From DQ towards DQG, one inequality at a time: MgCH, (3e, 5o)

The model geometry is Cs, with these bond lengths in Å: Mg–C 2.09; C–H 1.13. Angle: H–C–Mg 110°. H is the Coulomb Hamiltonian of 3 electrons in the 5 natural orbitals of a ²A″ CASSCF/cc-pVDZ solution, with 8 inner orbitals (7 a′, 1 a″) kept full. This finite model is defined by its integrals in double precision, and its lower bounds say nothing about the continuum.

Orbitals (Cs labels; main atomic weights; outer means beyond the valence shells):
1 (a′): mixed; Mg 3s 46%, C 2p 36%
2 (a″): C 2pπ
3 (a′): mixed; C 2p 53%, Mg 3s 26%
4 (a″): partly outer
5 (a′): outer

The determinant Φ with occupations |21000⟩ and unpaired spins up lies at −237.8658 hartree. E is H's lowest doublet eigenvalue, in millihartree (mEh) from there, and −E will be called the correlation energy. Starting from the DQ lower bound, how much does each short violated inequality of type G buy?

Energy bounds are rounded outwards (lower ones down, upper ones up). The gaps and percentages that follow come from the printed numbers.

⟨H⟩ is linear in the one- and two-electron density matrices (the moments), so its minimum under conditions that every state obeys is a lower bound, here certified in interval arithmetic. The minimizing moments are called the optimum. With annihilators a, occupations n = a†a and their total N, ⟨B†B⟩ ≥ 0 for any linear combination B of monomials aa (D), a†a† (Q) or a†a (G). With S_z = S = 1/2, the sum rules are ⟨X(N↑ − 2)⟩ = ⟨X(N↓ − 1)⟩ = ⟨XS₊⟩ = 0 for X = 1 or a†a.

Full CI (20 ²A″ functions) gives a state Ψ with the leading weights |21000⟩ 0.6995, |01200⟩ 0.1829, |11100⟩ 0.1106, |10110⟩ 0.0027, |10011⟩ 0.0021, |00111⟩ 0.0013 and occupations 1.515, 0.994, 0.481, 0.007, 0.004. Ψ proves E ≤ −81.894 and is numerically exact, so a lower bound's gap to that is its own slack. DQ gives E ≥ −113.2, a gap of 38% of the correlation energy, and DQG gives E ≥ −82.511 (0.75%, in 0.06 s). Each step below finds a few monomials that expose a violation in the last optimum, imposes the condition on all their combinations (a small block of its matrix), and minimizes again. Progress is given as a share of the way from DQ to DQG. Moments are uncertified, and those of the DQ optimum include the occupations 1.529, 0.917, 0.480, 0.057, 0.017.

Step 1. The optimum violates G on orbitals 1 [mixed], 2 [C 2pπ], 3 [mixed] and 4 [partly outer]. Take B₁ = a†₃↓a₁↓, B₂ = a†₁↑a₃↑ and B₃ = a†₂↑a₄↑.
rounded mean of | Ψ | DQ
B₁†B₁ = n₁↓(1−n₃↓) = n₁↓ − n₁↓n₃↓ | 0.721 | 0.731
B₂†B₂ = (1−n₁↑)n₃↑ = n₃↑ − n₁↑n₃↑ | 0.204 | 0.194
B₃†B₃ = (1−n₂↑)n₄↑ = n₄↑ − n₂↑n₄↑ | 0.006 | 0.056
B₁†B₂ = a†₁↓a₃↓a†₁↑a₃↑ = a†₁↑a†₁↓a₃↓a₃↑ | −0.358 | −0.393
B₁†B₃ = a†₁↓a₃↓a†₂↑a₄↑ = a†₁↓a†₂↑a₄↑a₃↓ | 0.033 | 0.153
B₂†B₃ = a†₃↑a₁↑a†₂↑a₄↑ = −a†₂↑a†₃↑a₄↑a₁↑ | −0.017 | 0.035
For B = B₁ + B₂ − B₃, the last column gives ⟨B†B⟩ = 0.731 + 0.194 + 0.056 − 2×0.393 − 2×0.153 − 2×0.035 = −0.181, against 0.183 in Ψ. Then E ≥ −108.0, up by 5.2, and 17% of the way.

Step 2. The optimum violates G on orbitals 1 [mixed], 2 [C 2pπ], 3 [mixed] and 4 [partly outer]. Take B₁ = a†₃↑a₁↑, B₂ = a†₁↓a₃↓ and B₃ = a†₂↑a₄↑.
rounded mean of | Ψ | after step 1
B₁†B₁ = n₁↑(1−n₃↑) = n₁↑ − n₁↑n₃↑ | 0.720 | 0.624
B₂†B₂ = (1−n₁↓)n₃↓ = n₃↓ − n₁↓n₃↓ | 0.203 | 0.205
B₃†B₃ = (1−n₂↑)n₄↑ = n₄↑ − n₂↑n₄↑ | 0.006 | 0.038
B₁†B₂ = a†₁↑a₃↑a†₁↓a₃↓ = a†₁↑a†₁↓a₃↓a₃↑ | −0.358 | −0.330
B₁†B₃ = a†₁↑a₃↑a†₂↑a₄↑ = a†₁↑a†₂↑a₄↑a₃↑ | 0.027 | 0.140
B₂†B₃ = a†₃↓a₁↓a†₂↑a₄↑ = −a†₂↑a†₃↓a₄↑a₁↓ | −0.014 | 0.045
For B = B₁ + B₂ − B₃, the last column gives ⟨B†B⟩ = 0.624 + 0.205 + 0.038 − 2×0.330 − 2×0.140 − 2×0.045 = −0.163, against 0.187 in Ψ. Then E ≥ −103.8, up by 4.2, and 31% of the way.

Step 3. The optimum violates G on orbitals 1, 3 [mixed]. Take B₁ = a†₃↑a₁↓ and B₂ = a†₁↑a₁↓.
rounded mean of | Ψ | after step 2
B₁†B₁ = n₁↓(1−n₃↑) = n₁↓ − n₁↓n₃↑ | 0.701 | 0.522
B₂†B₂ = (1−n₁↑)n₁↓ = n₁↓ − n₁↑n₁↓ | 0.022 | 0.021
B₁†B₂ = −n₁↓a†₁↑a₃↑ | −0.116 | −0.168
In the last column the cross term's size exceeds the Cauchy–Schwarz limit √(0.522×0.021) = 0.105. For B = B₁ + 3B₂, ⟨B†B⟩ = 0.522 + 9×0.021 − 6×0.168 = −0.297, against 0.203 in Ψ. Then E ≥ −103.4, up by 0.4, and 32% of the way.

Step 4. The optimum violates G on orbitals 2 [C 2pπ], 3 [mixed] and 4 [partly outer]. Take B₁ = a†₃↑a₃↓ and B₂ = a†₂↑a₄↓.
rounded mean of | Ψ | after step 3
B₁†B₁ = (1−n₃↑)n₃↓ = n₃↓ − n₃↑n₃↓ | 0.020 | 0.014
B₂†B₂ = (1−n₂↑)n₄↓ = n₄↓ − n₂↑n₄↓ | 0.000 | 0.004
B₁†B₂ = a†₃↓a₃↑a†₂↑a₄↓ = −a†₂↑a†₃↓a₄↓a₃↑ | 0.001 | 0.019
For B = B₁ − B₂, the last column gives ⟨B†B⟩ = 0.014 + 0.004 − 2×0.019 = −0.020, against 0.018 in Ψ. Then E ≥ −103.0, up by 0.4, and 33% of the way.

Step 5. The optimum violates G on orbitals 1 [mixed], 2 [C 2pπ] and 3 [mixed]. Take B₁ = a†₃↑a₂↓ and B₂ = a†₁↑a₂↓.
rounded mean of | Ψ | after step 4
B₁†B₁ = n₂↓(1−n₃↑) = n₂↓ − n₂↓n₃↑ | 0.000 | 0.022
B₂†B₂ = (1−n₁↑)n₂↓ = n₂↓ − n₁↑n₂↓ | 0.000 | 0.009
B₁†B₂ = −n₂↓a†₁↑a₃↑ | 0.000 | 0.024
In the last column the cross term's size exceeds the Cauchy–Schwarz limit √(0.022×0.009) = 0.014. For B = B₁ − B₂, ⟨B†B⟩ = 0.022 + 0.009 − 2×0.024 = −0.017, against 0.000 in Ψ. Then E ≥ −103.0, with no visible gain.

Step 6. The optimum violates G on orbitals 1 [mixed], 2 [C 2pπ], 3 [mixed] and 5 [outer]. Take B₁ = a†₃↑a₁↓, B₂ = a†₂↑a₂↓ and B₃ = a†₁↑a₅↓.
rounded mean of | Ψ | after step 5
B₁†B₁ = n₁↓(1−n₃↑) = n₁↓ − n₁↓n₃↑ | 0.701 | 0.549
B₂†B₂ = (1−n₂↑)n₂↓ = n₂↓ − n₂↑n₂↓ | 0.074 | 0.096
B₃†B₃ = (1−n₁↑)n₅↓ = n₅↓ − n₁↑n₅↓ | 0.000 | 0.004
B₁†B₂ = a†₁↓a₃↑a†₂↑a₂↓ = −a†₁↓a†₂↑a₃↑a₂↓ | 0.227 | 0.211
B₁†B₃ = a†₁↓a₃↑a†₁↑a₅↓ = −a†₁↑a†₁↓a₅↓a₃↑ | 0.001 | −0.043
B₂†B₃ = a†₂↓a₂↑a†₁↑a₅↓ = −a†₁↑a†₂↓a₅↓a₂↑ | 0.000 | 0.009
For B = B₁ − 2B₂ + 3B₃, the last column gives ⟨B†B⟩ = 0.549 + 4×0.096 + 9×0.004 − 4×0.211 − 6×0.043 − 12×0.009 = −0.241, against 0.095 in Ψ. Then E ≥ −102.3, up by 0.7, and 36% of the way.

Step 7. The optimum violates G on orbitals 1, 3 [mixed]. Take B₁ = a†₁↑a₁↓ and B₂ = a†₃↑a₃↓.
rounded mean of | Ψ | after step 6
B₁†B₁ = (1−n₁↑)n₁↓ = n₁↓ − n₁↑n₁↓ | 0.022 | 0.033
B₂†B₂ = (1−n₃↑)n₃↓ = n₃↓ − n₃↑n₃↓ | 0.020 | 0.022
B₁†B₂ = a†₁↓a₁↑a†₃↑a₃↓ = a†₁↓a†₃↑a₃↓a₁↑ | 0.017 | 0.036
In the last column the cross term's size exceeds the Cauchy–Schwarz limit √(0.033×0.022) = 0.027. For B = B₁ − B₂, ⟨B†B⟩ = 0.033 + 0.022 − 2×0.036 = −0.017, against 0.008 in Ψ. Then E ≥ −102.0, up by 0.3, and 36% of the way.

Step 8. The optimum violates G on orbitals 1, 3 [mixed] and 5 [outer]. Take B₁ = a†₁↑a₃↓, B₂ = a†₁↑a₁↓ and B₃ = a†₃↑a₅↓.
rounded mean of | Ψ | after step 7
B₁†B₁ = (1−n₁↑)n₃↓ = n₃↓ − n₁↑n₃↓ | 0.184 | 0.131
B₂†B₂ = (1−n₁↑)n₁↓ = n₁↓ − n₁↑n₁↓ | 0.022 | 0.035
B₃†B₃ = (1−n₃↑)n₅↓ = n₅↓ − n₃↑n₅↓ | 0.001 | 0.003
B₁†B₂ = (1 − n₁↑)a†₃↓a₁↓ | −0.060 | −0.072
B₁†B₃ = a†₃↓a₁↑a†₃↑a₅↓ = −a†₃↑a†₃↓a₅↓a₁↑ | −0.002 | −0.018
B₂†B₃ = a†₁↓a₁↑a†₃↑a₅↓ = a†₁↓a†₃↑a₅↓a₁↑ | 0.001 | −0.003
For B = B₁ + 2B₂ + 2B₃, the last column gives ⟨B†B⟩ = 0.131 + 4×0.035 + 4×0.003 − 4×0.072 − 4×0.018 − 8×0.003 = −0.101, against 0.036 in Ψ. Then E ≥ −101.4, up by 0.6, and 38% of the way.

Step 9. The optimum violates G on orbitals 1 [mixed], 2 [C 2pπ], 3 [mixed] and 4 [partly outer]. Take B₁ = a†₃↑a₂↓ and B₂ = a†₁↑a₄↓.
rounded mean of | Ψ | after step 8
B₁†B₁ = n₂↓(1−n₃↑) = n₂↓ − n₂↓n₃↑ | 0.000 | 0.011
B₂†B₂ = (1−n₁↑)n₄↓ = n₄↓ − n₁↑n₄↓ | 0.000 | 0.002
B₁†B₂ = a†₂↓a₃↑a†₁↑a₄↓ = −a†₁↑a†₂↓a₄↓a₃↑ | 0.000 | −0.018
In the last column the cross term's size exceeds the Cauchy–Schwarz limit √(0.011×0.002) = 0.005. For B = B₁ + B₂, ⟨B†B⟩ = 0.011 + 0.002 − 2×0.018 = −0.023, against 0.000 in Ψ. Then E ≥ −101.1, up by 0.3, and 39% of the way.

Step 10. The optimum violates G on orbitals 1, 3 [mixed] and 5 [outer]. Take B₁ = a†₃↓a₁↓, B₂ = a†₁↑a₃↑ and B₃ = a†₁↑a₅↑.
rounded mean of | Ψ | after step 9
B₁†B₁ = n₁↓(1−n₃↓) = n₁↓ − n₁↓n₃↓ | 0.721 | 0.677
B₂†B₂ = (1−n₁↑)n₃↑ = n₃↑ − n₁↑n₃↑ | 0.204 | 0.177
B₃†B₃ = (1−n₁↑)n₅↑ = n₅↑ − n₁↑n₅↑ | 0.003 | 0.022
B₁†B₂ = a†₁↓a₃↓a†₁↑a₃↑ = a†₁↑a†₁↓a₃↓a₃↑ | −0.358 | −0.282
B₁†B₃ = a†₁↓a₃↓a†₁↑a₅↑ = −a†₁↑a†₁↓a₅↑a₃↓ | 0.006 | 0.068
B₂†B₃ = (1 − n₁↑)a†₃↑a₅↑ | −0.003 | 0.015
For B = B₁ + 2B₂ − 3B₃, the last column gives ⟨B†B⟩ = 0.677 + 4×0.177 + 9×0.022 − 4×0.282 − 6×0.068 − 12×0.015 = −0.133, against 0.132 in Ψ. Then E ≥ −100.8, up by 0.3, and 40% of the way.

Some later steps, taken in the same way:
step | type | the block's lowest eigenvalue | E ≥ | of the way | gap over −E
15 | G | −0.0032 | −100.4 | 42% | 23%
20 | G | −0.0021 | −99.9 | 43% | 22%
30 | G | −0.00062 | −99.5 | 45% | 21%
40 | G | −0.00025 | −99.3 | 45% | 21%

At step 10, withdrawing the block of step 1, 2, 3, 4, 5, 6, 7, 8, 9 or 10 would cost 5.7, 5.0, under 0.1, 0.1, 0.9, 0.5, 0.4, 0.7, 0.4 or 0.3 mEh. After step 40, the whole matrix still has an eigenvalue of −0.097 in G.